Certified correlations of the spin-½ Heisenberg double sawtooth chain

Each cell n ∈ ℤ has spins aₙ, bₙ and cₙ of length ½ (ħ = 1), and

H = Σₙ [aₙ·bₙ + aₙ·cₙ + bₙ·aₙ₊₁ + cₙ·aₙ₊₁ + aₙ·aₙ₊₁].

Bound the mean of O = aₙ·bₙ₊₁, averaged over n, in every ground state, and then other correlations.

Bounds, including those on probabilities, are rounded outwards (lower ones down, upper ones up). Widths and probabilities come from the printed bounds.

The spectrum of O runs from −0.75 to 0.25. A matrix-product state of bond dimension χ = 32 has energy at most U = −1.29354 per cell. A ground state of H is a trial state for H + tΣₙO, so if that operator's energy is at least L(t), then t⟨O⟩ ≥ L(t) − U.

For t = 0.25, that operator is the sum of the translates of

K = 0.15 a₁·b₁ + 0.85 a₂·b₂ + 0.2 a₁·c₁ + 0.8 a₂·c₂ + 0.85 b₁·a₂ + 0.15 b₂·a₃ + 0.9 c₁·a₂ + 0.1 c₂·a₃ + 0.7 a₁·a₂ + 0.3 a₂·a₃ + 0.25 a₁·b₂.

The sectors of K begin at −1.3724 for total spin ½, −1.367 for 3/2, −1.287 for 5/2 and 1.3125 for 7/2. So ⟨O⟩ ≥ (−1.373 + 1.29354)/0.25 ≥ −0.318.

For t = −0.25, take

K = 0.2 a₁·b₁ + 0.8 a₂·b₂ + 0.2 a₁·c₁ + 0.8 a₂·c₂ + 0.8 b₁·a₂ + 0.2 b₂·a₃ + 0.8 c₁·a₂ + 0.2 c₂·a₃ + 0.4 a₁·a₂ + 0.6 a₂·a₃ − 0.25 a₁·b₂.

The sectors of K begin at −1.299 for total spin ½, −1.301 for 3/2, −1.282 for 5/2 and 1.1875 for 7/2. So ⟨O⟩ ≤ (−1.301 + 1.29354)/(−0.25) ≤ 0.030.

Averaged over translations, any state's density matrix on the consecutive sites a₁, b₁, c₁, a₂, b₂, c₂, a₃, b₃, c₃, a₄, b₄ (written a₁…b₄) has equal marginals on its first and last eight spins. Minimizing the energy over all such matrices, at round values of t picked with hindsight from the optimization below, gives:

t | L(t) | ⟨O⟩
−0.1 | −1.2857 | ≤ −0.078
−0.05 | −1.2895 | ≤ −0.080
−0.02 | −1.29196 | ≤ −0.079
0.02 | −1.29561 | ≥ −0.104
0.05 | −1.2986 | ≥ −0.102
0.1 | −1.3040 | ≥ −0.105

With t optimized for each side (in places only coarsely), and shown rounded, the interval closes as follows. Each row rests on separate certificates, which are not printed. At infinite t, H drops out, which leaves a bound on O alone, such as an end of its spectrum. Widths are fractions of the operator's spectral range.

best cluster tried of each length, by L(0) | L(0) | best t found (lower, upper) | ⟨O⟩ | width | time
a₁…b₂ | −1.617 | 1.323, −∞ | −0.636 to 0.25 | 89% | 0.04 s
a₁…c₂ | −1.337 | 0.235, −0.67 | −0.325 to 0.205 | 53% | 0.05 s
a₁…a₃ | −1.3016 | 0.1167, −0.133 | −0.249 to −0.012 | 24% | 0.09 s
a₁…b₃ | −1.2975 | 0.17, −0.156 | −0.138 to −0.043 | 9.5% | 0.1 s
a₁…c₃ | −1.2959 | 0.117, −0.14 | −0.115 to −0.048 | 6.7% | 0.3 s
a₁…a₄ | −1.29385 | 0.057, −0.044 | −0.105 to −0.077 | 2.8% | 3 s
a₁…b₄ | −1.29374 | 0.050, −0.050 | −0.101 to −0.081 | 2.0% | 15 s

Without any U, a₁…b₄ allows −0.75 to 0.25; with U = −0.74999 (χ = 1), −0.592 to 0.25; with U = −1.193 (χ = 2), −0.311 to 0.159; with U = −1.2895 (χ = 4), −0.136 to −0.048.

The same method bounds other means. The last two columns, from the density matrix that gives L(0) and from the trial state, are uncertified.

operator | spectral range | proved on a₁…b₄ | width | at L(0) | trial state
aₙ·bₙ | 1 | −0.368 to −0.343 | 2.5% | −0.355 | −0.356
aₙ·aₙ₊₁ | 1 | 0.121 to 0.134 | 1.3% | 0.128 | 0.129
bₙ·cₙ | 1 | 0.24970 to 0.25 | 0.030% | 0.25000 | 0.25000
cₙ·bₙ₊₁ | 1 | 0.181 to 0.192 | 1.1% | 0.187 | 0.187
aₙ·bₙ₊₁ | 1 | −0.101 to −0.081 | 2.0% | −0.091 | −0.094
cₙ·bₙ₊₂ | 1 | 0.118 to 0.140 | 2.2% | 0.128 | 0.134
aₙ·aₙ₊₂ | 1 | 0.040 to 0.063 | 2.3% | 0.051 | 0.056
aₙ·bₙ₊₂ | 1 | −0.102 to −0.057 | 4.5% | −0.076 | −0.087
cₙ·bₙ₊₃ | 1 | 0.049 to 0.191 | 14% | 0.093 | 0.137

These averages over n have consequences. The spins aₙ and bₙ are entangled for at least some n, as −0.343 < −0.25, the limit for separable states, and form a singlet with mean probability 59.3 to 61.8%. The term aₙ·aₙ₊₁ has a positive mean energy, at least 0.121.